The monomer–dimer gas on a three-dimensional net with coordination 4 and 5

The infinite net has sites A, B and C in each cell (r₁,r₂,r₃). The bonds are A–B, A–B(1,0,0), A–C, A–C(0,1,0), A–C(0,0,−1), B–C, B–C(−1,0,0) and their translates, where a bare letter means cell 0. Dimers cover bonds, no two sharing a site, with activity z = 2. Bound the pressure p = lim (ln Z)/N per site.

Bounds are rounded outwards (lower ones down, upper ones up). Gaps and percentages come from the printed numbers.

By Heilmann–Lieb the matching polynomial's roots are real, with squares x ≤ 4(5 − 1) = 16. So p is the mean of g(x) = ½ ln(1 + 2x), whose derivatives alternate in sign. By Godsil, ⟨xᵏ⟩ counts closed walks of length 2k on the tree of self-avoiding paths.

From A or C, the paths of 1, 2, … steps number 5, 18, 62, 216, 752, and the closed walks of 2, 4, … steps 5, 5² + 2×3 + 3×4 = 43, 5³ + 2×5×18 + 2×3² + 3×4² + 62 = 433, then 4715 and 53849.
From B, the paths of 1, 2, … steps number 4, 16, 56, 192, 672, and the closed walks of 2, 4, … steps 4, 4² + 4×4 = 32, 4³ + 2×4×16 + 4×4² + 56 = 312, then 3336 and 37656.
With two rings of 3 bonds per cell, the mean first departs from that on the tree of all non-reversing paths at k = 3: 1190/3 − 6×2/3 = 1178/3.

For k = 0, 1, …, the moments mₖ = ⟨xᵏ⟩ begin 1, 14/3, 118/3, 1178/3, 12766/3, 145354/3, 1711162/3, 20637218/3. The means of (16 − x)xᵏ begin 34/3, 106/3, 710/3, 6082/3, 19634, 204834.

A Gauss, Radau or Lobatto rule replaces the spectrum by a few weighted nodes with the same moments up to order K, fixing none, one or both ends of x's range as nodes. The others are the roots of a polynomial that is orthogonal under the weight which vanishes at those ends. The rule integrates a Hermite interpolant of g, whose remainder has one sign, so rules with a node at 0 give lower bounds and the others upper bounds.
K = 1: Lobatto gives (17/24) g(0) + (7/24) g(16), so p ≥ 0.509.
   Gauss gives g(14/3), so p ≤ 1.168.
K = 2: Radau gives (79/177) g(0) + (98/177) g(59/7), so p ≥ 0.797.
   Radau gives (578/657) g(53/17) + (79/657) g(16) ≈ 0.871 + 0.210, so p ≤ 1.081.
K = 3: Lobatto gives 0.3786 g(0) + 0.5671 g(355/53) + (107/1972) g(16) ≈ 0 + 0.756 + 0.095, so p ≥ 0.851.
   Gauss, from the roots of 79x² − 941x + 1284, gives 0.6470 g(1.572) + 0.3530 g(10.34) ≈ 0.460 + 0.543, so p ≤ 1.003.
K = 4: Radau, from the roots of 107x² − 1655x + 4946, gives 0.28939 g(0) + 0.46775 g(4.048) + 0.24286 g(11.42) ≈ 0 + 0.516 + 0.385, so p ≥ 0.901.
   Radau, from the roots of 1613x² − 16441x + 17574, gives 0.57852 g(1.2134) + 0.3958 g(8.979) + 0.02564 g(16) ≈ 0.3563 + 0.5823 + 0.0448, so p ≤ 0.984.
K = 5: Lobatto, from the roots of 8787x² − 120337x + 301856, gives 0.2585 g(0) + 0.4386 g(3.307) + 0.2903 g(10.39) + 0.01256 g(16) ≈ 0 + 0.445 + 0.447 + 0.022, so p ≥ 0.914.
   Gauss, from the roots of 6441x³ − 122839x² + 574244x − 377304, gives 0.4715 g(0.7827) + 0.3546 g(6.181) + 0.1739 g(12.11) ≈ 0.222 + 0.460 + 0.281, so p ≤ 0.963.
K = 6: Radau, from the roots of 188652x³ − 4255575x² + 26992223x − 41453314, gives 0.2122 g(0) + 0.3754 g(2.261) + 0.28237 g(7.7401) + 0.1300 g(12.56) ≈ 0 + 0.3207 + 0.3956 + 0.2121, so p ≥ 0.928.
   Radau, from the roots of 1873076x³ − 32417253x² + 133306277x − 73713646, gives 0.4334 g(0.6526) + 0.3437 g(5.320) + 0.2168 g(11.33) + 0.006142 g(16) ≈ 0.181 + 0.422 + 0.343 + 0.011, so p ≤ 0.957.

Gaps are relative to the last row's midpoint, p ≈ 0.942, and some odd K are skipped.
K | p ≥ | p ≤ | gap/p
6 | 0.928 | 0.957 | 3.1%
7 | 0.932 | 0.950 | 1.9%
8 | 0.936 | 0.948 | 1.3%
10 | 0.9399 | 0.9441 | 0.45%
12 | 0.9410 | 0.9428 | 0.19%
13 | 0.9412 | 0.9424 | 0.13%
These rules and 13 exact moments took 1 s. The Mayer series begins 14/3 − 118/3 + 4712/9 − 25532/3 ≈ −8022, with growing terms. At K = 8, knowing only x ≤ 32 gives p ≤ 0.949, and having no ceiling p ≤ 0.950, which multiply the gap by 1.1 and 1.2.

The covered share of the sites is ρ = ⟨zx/(1 + zx)⟩. Its derivatives in x alternate too, and the rules without the top node are Padé approximants. These are the first few.
ρ ≤ 14z/(3 + 14z) ≤ 0.9033
ρ ≥ 98z/(21 + 177z) ≥ 0.5226
ρ ≤ (1106z + 3852z²)/(237 + 2823z + 3852z²) ≤ 0.8276
ρ ≥ (1498z + 10544z²)/(321 + 4965z + 14838z²) ≥ 0.6489
ρ ≤ (90174z + 959708z² + 1131912z³)/(19323 + 368517z + 1722732z² + 1131912z³) ≤ 0.7828
K = 13 gives 0.7329 ≤ ρ ≤ 0.7385. The Bethe approximation, which ignores rings, gives p ≈ 0.9454, and that lies 0.32% of p above the upper bound.